20 free fermions in a floor plan of nine rectangles

· A B C
D E F G
H I · ·

The lettered columns are 1, 2, 2 and 3 wide, and the rows, from the top, 1, 1 and 3 high. Spinless fermions fill the lowest 20 levels λₙ of the continuum −∇² in their union, which has hard walls. Bound each level and the total energy. How sharp is Yang's inequality?

Bounds are rounded outwards (lower ones down, upper ones up). Gaps and percentages come from the printed bounds.

With area 24, the Li–Yau bound on the sum is 2π×20²/24 ≥ 104.7. Cutting the region into rectangles, and freeing each side that isn't entirely wall, lowers every level. A rectangle's levels are π² times the sum of (half-waves/length)² along x and y:

piece | size | hard on | levels/π²
AE | 2×2 | top | 0 + (1/4)² = 1/16; (1/2)² + (1/4)² = 5/16; 0 + (3/4)² = 9/16; (1/2)² + (3/4)² = 13/16; 1 + (1/4)² = 17/16; too high: 0 + (5/4)² = 25/16
BCFG | 5×2 | right, bottom, top | (1/10)² + (1/2)² = 13/50; (3/10)² + (1/2)² = 17/50; (1/2)² + (1/2)² = 1/2; (7/10)² + (1/2)² = 37/50; (1/10)² + 1 = 101/100; (9/10)² + (1/2)² = 53/50; (3/10)² + 1 = 109/100; too high: (1/2)² + 1 = 5/4
D | 1×1 | left, top | (1/2)² + (1/2)² = 1/2; too high: (1/2)² + (3/2)² = 5/2
HI | 3×3 | left, right, bottom | (1/3)² + (1/6)² = 5/36; (1/3)² + (1/2)² = 13/36; (2/3)² + (1/6)² = 17/36; (2/3)² + (1/2)² = 25/36; (1/3)² + (5/6)² = 29/36; 1 + (1/6)² = 37/36; (2/3)² + (5/6)² = 41/36; too high: 1 + (1/2)² = 5/4

Hard partitions raise every level:

piece | size | levels/π²
ABCEFG | 7×2 | (1/7)² + (1/2)² = 53/196; (2/7)² + (1/2)² = 65/196; (3/7)² + (1/2)² = 85/196; (4/7)² + (1/2)² = 113/196; (5/7)² + (1/2)² = 149/196; (6/7)² + (1/2)² = 193/196; (1/7)² + 1 = 50/49; (2/7)² + 1 = 53/49; (3/7)² + 1 = 58/49; 1 + (1/2)² = 5/4; (4/7)² + 1 = 65/49; (5/7)² + 1 = 74/49; too high: (8/7)² + (1/2)² = 305/196
D | 1×1 | too high: 1 + 1 = 2
HI | 3×3 | (1/3)² + (1/3)² = 2/9; (1/3)² + (2/3)² = 5/9; (2/3)² + (1/3)² = 5/9; (2/3)² + (2/3)² = 8/9; (1/3)² + 1 = 10/9; 1 + (1/3)² = 10/9; (2/3)² + 1 = 13/9; 1 + (2/3)² = 13/9; too high: (1/3)² + (4/3)² = 17/9

Crouzeix–Raviart levels μₙ on triangles of diameter at most h give 1/λₙ ≤ 1/μₙ + (0.1893h)² (Liu). This proves λ₂₃ ≥ 15.6, which lets the Lehmann–Goerisch method turn 22 piecewise polynomial Ritz functions into lower bounds. Level by level, there are four lower bounds and two upper ones:

n | ≥ cut | ≥ enclosing 8×5 box | ≥ Liu | ≥ Lehmann | ≤ Ritz | ≤ partitioned
1 | 0.61 | 0.54 | 1.52 | 1.53330 | 1.53331 | 2.20
2 | 1.37 | 1.01 | 2.48 | 2.50011 | 2.50013 | 2.67
3 | 2.56 | 1.73 | 2.89 | 2.90900 | 2.90901 | 3.28
4 | 3.08 | 1.78 | 3.61 | 3.62818 | 3.62819 | 4.29
5 | 3.35 | 2.19 | 4.37 | 4.39145 | 4.39146 | 5.49
6 | 3.56 | 2.86 | 5.04 | 5.07704 | 5.07705 | 5.49
7 | 4.66 | 2.96 | 5.52 | 5.55623 | 5.55624 | 5.70
8 | 4.93 | 3.70 | 6.46 | 6.51691 | 6.51694 | 7.51
9 | 4.93 | 4.04 | 7.12 | 7.17410 | 7.17412 | 8.78
10 | 5.55 | 4.16 | 7.73 | 7.80681 | 7.80684 | 9.72
11 | 6.85 | 4.25 | 9.06 | 9.16158 | 9.16166 | 10.08
12 | 7.30 | 4.94 | 9.83 | 9.93440 | 9.93445 | 10.68
13 | 7.95 | 5.43 | 10.09 | 10.20244 | 10.20249 | 10.97
14 | 8.01 | 5.94 | 10.33 | 10.44823 | 10.44829 | 10.97
15 | 9.96 | 6.02 | 10.71 | 10.83053 | 10.83060 | 11.69
16 | 10.14 | 6.47 | 11.19 | 11.32299 | 11.32304 | 12.34
17 | 10.46 | 6.93 | 11.76 | 11.90373 | 11.90396 | 13.10
18 | 10.48 | 7.13 | 12.44 | 12.60097 | 12.60131 | 14.26
19 | 10.75 | 7.40 | 12.82 | 12.98835 | 12.98866 | 14.26
20 | 11.24 | 7.70 | 13.73 | 13.91545 | 13.91600 | 14.91

Below, bracketing sums the cut and partitioned columns, and the finer Liu row and the last row sum theirs. The other rows are separate runs. Rows with a polynomial degree use Lehmann–Goerisch and Ritz, on meshes that are plain or graded towards the re-entrant corners. Liu's totals are compared with the last upper bound.

method | size | total ≥ | total ≤ | gap/upper | time
bracketing | 4 and 3 pieces | 127 | 179 | 29% | –
Liu, h = 0.56 | 606 edges | 138.7 | – | 14% | 90 ms
Liu, h = 0.14 | 10056 edges | 158.7 | – | 1.1% | 1.9 s
degree 2 | 183 functions | no bound, as Ritz value 22 is 16.87 | 167.1 | – | 10 ms
degree 3 | 433 functions | 157.0 | 160.9 | 2.4% | 40 ms
degree 3, graded | 637 functions | 158.5 | 160.8 | 1.4% | 50 ms
degree 5, graded | 2411 functions | 160.4018 | 160.4038 | 0.0012% | 0.2 s

In the plane, Yang's second inequality limits each level to three times the mean of those before it. For n = 2 to 20, the Ritz values make that at most 4.60, 6.06, 6.95, 7.93, 8.98, 10.1, 11.0, 12.1, 13.1, 14.2, 15.4, 16.6, 17.7, 18.7, 19.6, 20.5, 21.4, 22.3, 23.2. It comes closest at n = 11, where Lehmann's bound is 65% of the limit.